The band edge of a layered potential

(a) A particle on the line has H = −d²/dx² + V (ħ²/2m = 1). V is periodic, and each period has layers of widths w = (1/2, 1/2, 1/2, 1/4) and heights h = (0, 2, 8, 10). Enclose the bottom E₀ of the spectrum.
(b) As in (a), with h = (0, 4, 8, 10).

Bounds are rounded outwards (lower ones down, upper ones up), the free gap is rounded down, and the rank-one test's sum is rounded up. Percentages come from the rounded numbers as printed.

(a) The bottom belongs to a periodic function, and H ≥ V + W′ − W² for any W. The mean of V is μ = (1 + 4 + 5/2)/(7/4) = 30/7, an upper bound. With W′ = μ − V, W passes the interfaces at 0, 15/7, 23/7, 10/7, 0 plus a constant, so centring it gives E₀ ≥ 30/7 − (23/14)² = 311/196 > 1.586.

On one period −d²/dx² ≥ Δ(1 − |1⟩⟨1|), with Δ ≤ 4π²/(Σw)², the free gap, and |1⟩ the normalized constant. By Cauchy–Schwarz, H ≥ E if E < Δ and Σw/(h + Δ − E) ≤ Σw/Δ. Here 64π²/49 > 25/2 = Δ, and E = 16/5 passes the rank-one test: 5/93 + 5/113 + 5/173 + 5/386 ≤ 0.13987 ≤ 7/50. So E₀ ≥ 16/5 = 3.2.

For an upper bound let g be periodic with mean zero and g″ = V − μ, so that ∫Vg = −∫g′². At depth t in each layer, the first-order correction is
  g = −3/56 + 13t/7 − 15t²/7: ∫g′² = 1/2, ∫g² = 643/18816
  g = 19/56 − 2t/7 − 8t²/7: ∫g′² = 62/147, ∫g² = 2143/94080
  g = −5/56 − 10t/7 + 13t²/7: ∫g′² = 79/294, ∫g² = 4303/94080
  g = −19/56 + 3t/7 + 20t²/7: ∫g′² = 31/84, ∫g² = 547/37632
In all ∫g′² = 131/84, ∫g² = 3151/26880 and ∫(V − μ)g² = 8/147. So 1 + g gives E₀ ≤ 30/7 + (−131/84 + 8/147)/(7/4 + 3151/26880) < 3.480.

So 3.200 ≤ E₀ ≤ 3.480, a gap of 34% of the depth below V's mean (0.818). Numerically (uncertified) E₀ ≈ 3.4677. On the same scale the lower bounds 1.586 and 3.200 miss it by 230% and 33%, and the upper bounds 4.286 and 3.480 by 100% and 1.5%.

(b) The mean of V is μ = (2 + 4 + 5/2)/(7/4) = 34/7, an upper bound. With W′ = μ − V, W passes the interfaces at 0, 17/7, 20/7, 9/7, 0 plus a constant, so centring it gives E₀ ≥ 34/7 − (10/7)² = 138/49 > 2.816.

Here 64π²/49 > 25/2 = Δ, and E = 15/4 passes the rank-one test: 2/35 + 2/51 + 2/67 + 1/75 ≤ 0.13955 ≤ 7/50. So E₀ ≥ 15/4 = 3.75.

At depth t in each layer, the first-order correction is
  g = 1/112 + 25t/14 − 17t²/7: ∫g′² = 481/1176, ∫g² = 4569/125440
  g = 33/112 − 9t/14 − 3t²/7: ∫g′² = 3/8, ∫g² = 1569/125440
  g = −15/112 − 15t/14 + 11t²/7: ∫g′² = 169/1176, ∫g² = 4761/125440
  g = −31/112 + t/2 + 18t²/7: ∫g′² = 283/784, ∫g² = 881/107520
In all ∫g′² = 433/336, ∫g² = 10223/107520 and ∫(V − μ)g² = −411/15680. So 1 + g gives E₀ ≤ 34/7 + (−433/336 − 411/15680)/(7/4 + 10223/107520) < 4.145.

So 3.750 ≤ E₀ ≤ 4.145, a gap of 55% of the depth below V's mean (0.722). Numerically (uncertified) E₀ ≈ 4.1352. On the same scale the lower bounds 2.816 and 3.750 miss it by 183% and 53%, and the upper bounds 4.858 and 4.145 by 100% and 1.4%.